A two-dimensional donor with Rashba and Dresselhaus couplings, in a Zeeman field

In effective atomic units, H = ½p² + σ_xp_y − 0.1σ_z − 1/r, with Pauli matrices σ. The Rashba and Dresselhaus constants are 0.5 and 0.5, with x along [110]. Enclose E, the second level with J_z = L_z + σ_z/2 ≡ 1/2 mod 2, in the 2D continuum.

Bounds, including intermediate ones, are rounded outwards (lower ones down, upper ones up). Gaps and percentages come from the printed numbers.

Without the attraction, H₀ has the lowest band ½p² − √(p_y² + 0.1²). At its minimum the spin makes an angle with the field whose cosine is 0.1, and the energy is E₀ = −1²/2 − 0.1²/2 = −0.505.

Giving 0.2p² to the attraction puts its second level in this sector, n = 3/2, at −(2/9)/0.4. Then the band of H₀ − 0.2p² starts at −1²/1.2 − 0.6·0.1²/2 ≥ −0.8364. Together, E ≥ −1.3920.

To prove E ≥ ε, show that H − ε has at most one negative eigenvalue. For a share t of the kinetic energy, write H − ε = [t(p² + λ²)/2 − 1/r] + W. The bracket is diagonal in the Sturmians, which are Coulomb functions with the common exponent λ and ⟨1/r⟩ = 1. Its entries are tλn − 1, with n = radial nodes + |m| + ½, so only the first few are negative. If W ≥ 0, then W ≥ WP(PWP)⁻¹PW for any projector P (Aronszajn), and with P on a few Sturmians that leaves a finite matrix.

Now P takes all Sturmians with n ≤ N. The upper bound is Rayleigh–Ritz's in the same shells, with its own λ, and both are checked in interval arithmetic.
N | functions | λ | t | lower | upper | gap/binding | seconds, given λ
3/2 | 4 | 1.4 | 0.33 | −1.08 | −0.32 | 3.2 | 0.01
5/2 | 9 | 1.4 | 0.25 | −0.92 | −0.55 | 1.6 | 0.01
9/2 | 25 | 1.2 | 0.21 | −0.789 | −0.703 | 0.36 | 0.01
13/2 | 49 | 1.2 | 0.185 | −0.7510 | −0.7346 | 0.069 | 0.02
19/2 | 100 | 1.2 | 0.179 | −0.74267 | −0.74168 | 0.0042 | 0.03
27/2 | 196 | 1.2 | 0.179 | −0.7421989 | −0.7421841 | 6.2e-5 | 0.1
39/2 | 400 | 1.2 | 0.17 | −0.742192577 | −0.742192555 | 9.3e-8 | 0.3
The binding energy obeys 0.237192555 ≤ E₀ − E ≤ 0.237192577, and relative gaps use its lower end. The earlier lower bound falls short of the best upper one by 274% (shared kinetic energy).

Keeping only the lowest angular momenta, at N = 27/2 and the same λ, with t searched afresh:
max abs(m) | its weight in ψ at N = 39/2 (uncertified) | lower | upper
0 | 0.3760 | −1.55 | −0.32
1 | 0.2494 | −1.07 | −0.59
2 | 0.1868 | −0.92 | −0.689
3 | 0.0940 | −0.835 | −0.720
4 | 0.0553 | −0.783 | −0.731

The best Ritz function's moments (uncertified) are ⟨1/r⟩ ≈ 0.472, ⟨r⟩ ≈ 2.81, ⟨σ_xp_y⟩ ≈ −0.960 and ⟨σ_z⟩ ≈ 0.261.

Other levels, bounded the same way:
sector | level | lower | upper | level − E ≥ | ≤
J_z ≡ −1/2 mod 2 | 1 | −2.43005 | −2.43000 | −1.68786 | −1.68780
J_z ≡ 1/2 mod 2 | 1 | −2.57301 | −2.57297 | −1.83082 | −1.83077

Varying a factor on the coupling:
factor | E₀ | binding at least | at most
0.3 | −0.1 | 0.24931 | 0.24933
0.7 | −0.2552 | 0.25005 | 0.25007
1 | −0.505 | 0.23719 | 0.23720
1.4 | −0.9826 | 0.22944 | 0.22946
So the binding energy isn't monotonic in it.